The 3sσ level of NBe¹⁰⁺ at R = 2 bohr

An electron in ℝ³ has H = −½Δ − 7/r_A − 4/r_B in atomic units, with A and B fixed 2 apart. In ξ = (r_A+r_B)/2 and η = (r_B−r_A)/2, 3sσ has axial angular momentum m = 0, 2 nodes in ξ and no node in η. We enclose the 3sσ eigenvalue E.

Bounds are rounded outwards (lower ones down, upper ones up). Gaps and percentages come from the printed numbers, unless stated otherwise.

At R = 0 the level is the 3s state of charge 11, at −121/18. At large R, 3sσ becomes A's n = 3 parabolic state with n₁ = 2, n₂ = 0, at −49/18.

With E = −(1/2)p², 2r_Ar_B(H−E) splits into
X = −∂(ξ²−1)∂ + p²(ξ²−1) − 22ξ on ξ > 1 and Y = −∂(1−η²)∂ + p²(1−η²) − 6η on |η| < 1.
Let α be X's third eigenvalue, and β Y's lowest. Both grow with p, and they cancel at the p of 3sσ. So any p and λ with α ≥ λ ≥ −β prove E ≥ −(1/2)p², and the reverse inequalities prove the reverse.

For a lower bound take p = 2.82 and λ = 0.4, and put ν = 22/2p = 550/141 and x = 5.64(ξ−1). Expand in Laguerre functions, f = e^(−x/2) Σ cₖLₖ(x). X is the diagonal 11.28(k+1/2) − ν(ν−1) − 22, plus D†D with D = x d/dx + x/2 − 409/141. D†D is a sum of squares that link neighbouring k. Dropping the squares that reach k ≥ 4 can only lower X − 0.4. It leaves a diagonal tail ≥ 17.0 and this form, exact in the proof and rounded here:
−28.07c₀² − 16.79c₁² − 5.515c₂² + 5.765c₃² + (2.901c₀ + c₁)² + (1.901c₁ + 2c₂)² + (0.9007c₂ + 3c₃)².
Gaussian elimination, here and below on the exact form, gives the pivots −19.7 (c₀), −11.8 (c₁), 0.526 (c₂), 0.881 (c₃). Each negative one counts an eigenvalue under λ, and with 2 negative pivots, α ≥ 0.4.

On series Σ (2l+1)uₗPₗ(η) of Legendre polynomials, Y + 0.4 has the form Σ [(2l+1)(l²+l−5.6)uₗ² + 6(l+1)(uₗ−uₗ₊₁)² + 7.9524(l+1)(l+2)(uₗ−uₗ₊₂)²/(2l+3)]. Dropping the squares that reach l ≥ 6 leaves a tail ≥ 36.4 and this symmetric 6×6 band matrix:
l | diagonal | to l+1 | to l+2 | pivot
0 | 5.702 | −6 | −5.302 | 5.70
1 | 16.74 | −12 | −9.543 | 10.4
2 | 50.93 | −18 | −13.63 | 16.4
3 | 114.0 | −24 | −17.67 | 34.3
4 | 197.2 | −30 | – | 106
5 | 316.1 | – | – | 276
With no negative pivot, β ≥ −0.4 and E ≥ −(1/2)(2.82)² ≥ −3.977.

For an upper bound keep every square, but set the coefficients with k ≥ 4 or l ≥ 6 to zero, which can only raise α and β. At p = 2.8, λ = 0.2 and ν = 55/14, X − 0.2 gives
−28.11c₀² − 16.91c₁² − 5.705c₂² + 5.495c₃² + (2.929c₀ + c₁)² + (1.929c₁ + 2c₂)² + (0.9286c₂ + 3c₃)² + (−0.07143c₃)²,
with pivots −19.5 (c₀), −11.7 (c₁), 0.424 (c₂), −3.82 (c₃), so α < 0.2. Y + 0.2 gives Σ [(2l+1)(l²+l−5.8)uₗ² + 6(l+1)(uₗ−uₗ₊₁)² + 7.84(l+1)(l+2)(uₗ−uₗ₊₂)²/(2l+3)], which is about −8.1 at (u₀, u₁, u₂, u₃, u₄, u₅) = (9, 6, 3, 1, 0, 0). So β < −0.2 and E < −3.920.

Keeping N Laguerre and L Legendre terms, and tuning p, gives these bounds on E. The spreads are the distances between the two bounds on α, and on β, at the true p.
N | L | α spread | β spread | lower | upper | gap/(−E) | time
0 | 0 | – | – | −6.07 | none | – | 5 ms
4 | 2 | 0.0002 | 6 | −4.77 | −3.66 | 28% | 7 ms
4 | 4 | 0.0002 | 0.8 | −4.08 | −3.94 | 3.5% | 7 ms
4 | 6 | 0.0002 | 0.01 | −3.9572 | −3.9554 | 0.046% | 7 ms
4 | 8 | 0.0002 | 3×10⁻⁵ | −3.955542 | −3.955497 | 0.0011% | 8 ms
5 | 10 | 4×10⁻⁶ | 4×10⁻⁸ | −3.95551642 | −3.95551576 | 1.7×10⁻⁵% | 7 ms
6 | 10 | 1×10⁻⁷ | 4×10⁻⁸ | −3.955516070 | −3.955516040 | 7.6×10⁻⁷% | 7 ms
The first row, with no squares, solves 10p + 11/p − 121/p² = 28. With long cuts but one whole group of squares omitted, the bound is −4.79 without D†D (21% too low), −4.46 without p²(1−η²) (13% too low) and −4.19 without 6(1−η) (5.9% too low).

Uncertified, the eigenfunctions of X and Y for 3sσ have ⟨ξ⟩ = 1.831, ⟨ξ²⟩ = 3.885, ⟨η⟩ = 0.825 and ⟨η²⟩ = 0.711. So ⟨1/r_A⟩ = (1.831 + 0.825)/(3.885 − 0.711) = 0.837, ⟨1/r_B⟩ = (1.831 − 0.825)/(3.885 − 0.711) = 0.317. Their unrounded values give ⟨−½Δ⟩ = 3.17 and, by the virial theorem, dE/dR = 0.39.

Going through the united atom's n = 3 shell, cuts that reach a gap of 0.01% before rounding give:
level | ξ, η nodes | p | N | L | E
3sσ | 2, 0 | 2.8 | 4 | 7 | [−3.9557, −3.9554]
3pσ | 1, 1 | 3.1 | 4 | 8 | [−4.7998, −4.7996]
3pπ | 1, 0 | 2.9 | 4 | 7 | [−4.1945, −4.1944]
3dσ | 0, 2 | 4.2 | 3 | 9 | [−8.6576, −8.6568]
3dπ | 0, 1 | 3.3 | 3 | 8 | [−5.5342, −5.5341]
3dδ | 0, 0 | 3.0 | 3 | 6 | [−4.5422, −4.5418]
This proves 3dσ < 3dπ < 3pσ < 3dδ < 3pπ < 3sσ.